Free energy of the Ising model with couplings of both signs on the medial trellis lattice with two types of bond

The infinite medial trellis lattice has sites A to E in each cell (x,y). With a bare letter meaning cell 0, the bonds of type 1 are the translates of A–B, A–B(1,0), B–C, B–C(−1,0), D–E and D–E(−1,0); those of type 2 are the translates of A–D(1,−1), A–E(0,−1), C–D and C–E. Each site has a spin + or −, and δᵢⱼ is 1 for equal spins and 0 otherwise. The Boltzmann weight has a factor 6^δᵢⱼ for each bond of type 1 and (10/11)^δᵢⱼ for each bond of type 2. Up to a shift of the energy's zero, that is H = −ΣJσᵢσⱼ with βJ₁ = 0.896 and βJ₂ = −0.048. Z sums these weights on a box of N sites with free boundaries. Bound p = lim (ln Z)/N, which is −βf per site.

Bounds are rounded outwards (lower ones down, upper ones up). Gaps and percentages come from the printed numbers.

Give the states +, − independent probabilities (40/41, 1/41) on A and C; (556/557, 1/557) on B; (1/34, 33/34) on D and E. By Gibbs–Bogoliubov, p is at least any state's entropy plus its mean log weight, here 0.10157 + 1.15628 ln 6 + 0.04189 ln(10/11), so p ≥ 2.1693.

Order the sites by y, then x, then letter, and write the weight as a product of one factor W per site, which depends on that site and on a few earlier ones, its shield. Summing over the last site turns its W into a number R(shield), and so on backwards, so each site multiplies Z by between min R and max R. Moving a positive factor from some sites in one W to their translates in another leaves p unchanged, and can make R more even. Each site is numbered 0, and its shield 1, 2, … is the first k of its list, but always includes those before the semicolon, with which it interacts.
A: D(1,−1), E(0,−1); A(−1,0), C(−1,0), D(2,−1), E(1,−1), E(−1,0), D(3,−1), E(2,−1), D(4,−1)
B: A, C(−1,0), A(−1,0); E(−1,0), D(2,−1), E(1,−1), D(3,−1), E(2,−1), D(4,−1), E(3,−1)
C: B; A, E(−1,0), D(2,−1), E(1,−1), D(3,−1), E(2,−1), D(4,−1), E(3,−1), D(5,−1)
D: C, E(−1,0); A, D(−1,0), E(−2,0), D(−2,0), E(−3,0), D(2,−1), E(1,−1), D(3,−1)
E: D, C; A, E(−1,0), D(2,−1), E(1,−1), D(3,−1), E(2,−1), D(−1,0), E(−2,0)
Shield states are listed up to reversing all spins.

With nothing moved, only the sites that interact with site 0 matter.
A: W = (10/11)^(δ₀₁ + δ₀₂), so R(++) = 100/121 + 1 = 221/121, R(+−) = 2×10/11 = 20/11.
B: W = 6^(δ₀₁ + δ₀₂ + δ₀₃), so R(+++) = 216 + 1 = 217, R(++−) = R(+−+) = R(+−−) = 36 + 6 = 42.
C: W = 6^δ₀₁, and R = 6 + 1 = 7 always.
D: W = 6^δ₀₂ · (10/11)^δ₀₁, so R(++) = 60/11 + 1 = 71/11, R(+−) = 10/11 + 6 = 76/11.
E: W = 6^δ₀₁ · (10/11)^δ₀₂, so R(++) = 60/11 + 1 = 71/11, R(+−) = 6 + 10/11 = 76/11.
Hence 20/11 × 42 × 7 × 71/11 × 71/11 ≤ e^(5p) ≤ 221/121 × 217 × 7 × 76/11 × 76/11, and 2.002 ≤ p ≤ 2.359.

At k = 3, move factors from 1,3 of B to 0,3 of A; 2,3 of B to 0,2 of C and 1,2 of C to 0,1 of B.
A: W = (10/11)^(δ₀₁ + δ₀₂) · (8/3)^δ₀₃, so R(+++) = 800/363 + 1 = 1163/363, R(++−) = 100/121 + 8/3 = 1268/363, R(+−+) = R(+−−) = 80/33 + 10/11 = 10/3.
B: W = 6^(δ₀₁ + δ₀₂ + δ₀₃) · (3/8)^δ₁₃ · (1/2)^δ₂₃ · (5/3)^δ₀₁, so R(+++) = 135/2 + 3/16 = 1083/16, R(++−) = 60 + 6 = 66, R(+−+) = 45/2 + 9/4 = 99/4, R(+−−) = 5 + 18 = 23.
C: W = 6^δ₀₁ · 2^δ₀₂ · (3/5)^δ₁₂, so R(+++) = R(++−) = 36/5 + 3/5 = 39/5, R(+−+) = R(+−−) = 6 + 2 = 8.
D: W = 6^δ₀₂ · (10/11)^δ₀₁, so R(+++) = R(++−) = 60/11 + 1 = 71/11, R(+−+) = R(+−−) = 10/11 + 6 = 76/11.
E: W = 6^δ₀₁ · (10/11)^δ₀₂, so R(+++) = R(++−) = 60/11 + 1 = 71/11, R(+−+) = R(+−−) = 6 + 10/11 = 76/11.
Hence 1163/363 × 23 × 39/5 × 71/11 × 71/11 ≤ e^(5p) ≤ 1268/363 × 1083/16 × 8 × 76/11 × 76/11, and 2.016 ≤ p ≤ 2.283.

At k = 4, move factors from 3,4 of A to 2,0 of C; 1,2 of B to 0,4 of A; 1,3 of B to 0,3 of A; 2,3 of B to 0,2 of C; 1,2 of C to 0,1 of B and 1,2 of E to 0,1 of D.
A: W = (10/11)^(δ₀₁ + δ₀₂) · (9/14)^δ₃₄ · (67/22)^(δ₀₃ + δ₀₄), so R(++++) = 4.92758 + 0.64286 ≈ 5.570, R(+++−) = R(++−+) = 2.517 + 3.045 = 5.562, R(++−−) = 0.5313 + 5.9624 ≈ 6.494, R(+−++) = R(+−−−) = 5.4203 + 0.5844 ≈ 6.005, R(+−+−) = R(+−−+) = 2×2.7686 ≈ 5.537.
B: W = 6^(δ₀₁ + δ₀₂ + δ₀₃) · (22/67)^(δ₁₂ + δ₁₃) · (6/11)^δ₂₃ · (35/17)^δ₀₁, so R(++++) = R(+++−) = 26.15 + 0.06 = 26.21, R(+−−+) = R(+−−−) = 6.738 + 19.636 ≈ 26.37, and otherwise R = 26.31.
C: W = 6^δ₀₁ · (14/9)^δ₀₂ · (11/6)^δ₀₂ · (17/35)^δ₁₂, so R(+−++) = R(+−+−) = R(+−−+) = R(+−−−) = 6 + 77/27 = 239/27, and otherwise R = 2771/315.
D: W = 6^δ₀₂ · (10/11)^δ₀₁ · (14/15)^δ₀₁, so R(+−++) = R(+−+−) = R(+−−+) = R(+−−−) = 28/33 + 6 = 226/33, and otherwise R = 67/11.
E: W = 6^δ₀₁ · (10/11)^δ₀₂ · (15/14)^δ₁₂, so R(+−++) = R(+−+−) = R(+−−+) = R(+−−−) = 6 + 10/11 = 76/11, and otherwise R = 1065/154.
Hence, rounding outwards, 5.537 × 26.21 × 2771/315 × 67/11 × 76/11 ≤ e^(5p) ≤ 6.494 × 26.38 × 239/27 × 226/33 × 1065/154, and 2.178 ≤ p ≤ 2.237.

Next, arbitrary moved factors are optimized for each side separately, the lower one by a local search. The upper bound is then the Markov entropy decomposition, which replaces the entropy per site by that of a site given its shield. Gaps are relative to Δ = p − 1.7301, the gain over uniformly random states, which is 0.478 at the midpoint of the best bounds.
k | shield states | p ≥ | p ≤ | gap/Δ | time
1 | 11 | 2.194 | 2.357 | 34% | 0.1 s
2 | 12 | 2.195 | 2.332 | 29% | 0.1 s
3 | 20 | 2.195 | 2.262 | 14% | 0.2 s
4 | 40 | 2.200 | 2.224 | 5.0% | 0.2 s
6 | 160 | 2.200 | 2.221 | 4.4% | 0.3 s
8 | 640 | 2.202 | 2.216 | 2.9% | 2 s
10 | 2,560 | 2.202 | 2.215 | 2.7% | 29 s

The Bethe approximation, 2.1961, lies 1.2% of Δ below the best lower bound. At k = 6, the upper bound is 2.359 with nothing moved, no better with one-site factors and 2.221 with pairs, as with all factors.

The local distribution that attains the k = 10 upper bound has, uncertified, ⟨δᵢⱼ⟩ = 0.915 on type 1 and ⟨δᵢⱼ⟩ = 0.321 on type 2, against 0.964 and 0.052 in the product state. With the weight (10/11)^(δᵢⱼ) changed to w^(δᵢⱼ), w = 15/22 gives p ≤ 2.171 and w = 40/33 gives p ≤ 2.348. As p is convex in ln w, with slope (4/5)⟨δᵢⱼ⟩ on type 2, chords to p ≥ 2.202 prove 0.13 ≤ ⟨δᵢⱼ⟩ ≤ 0.64, averaged over bonds of type 2.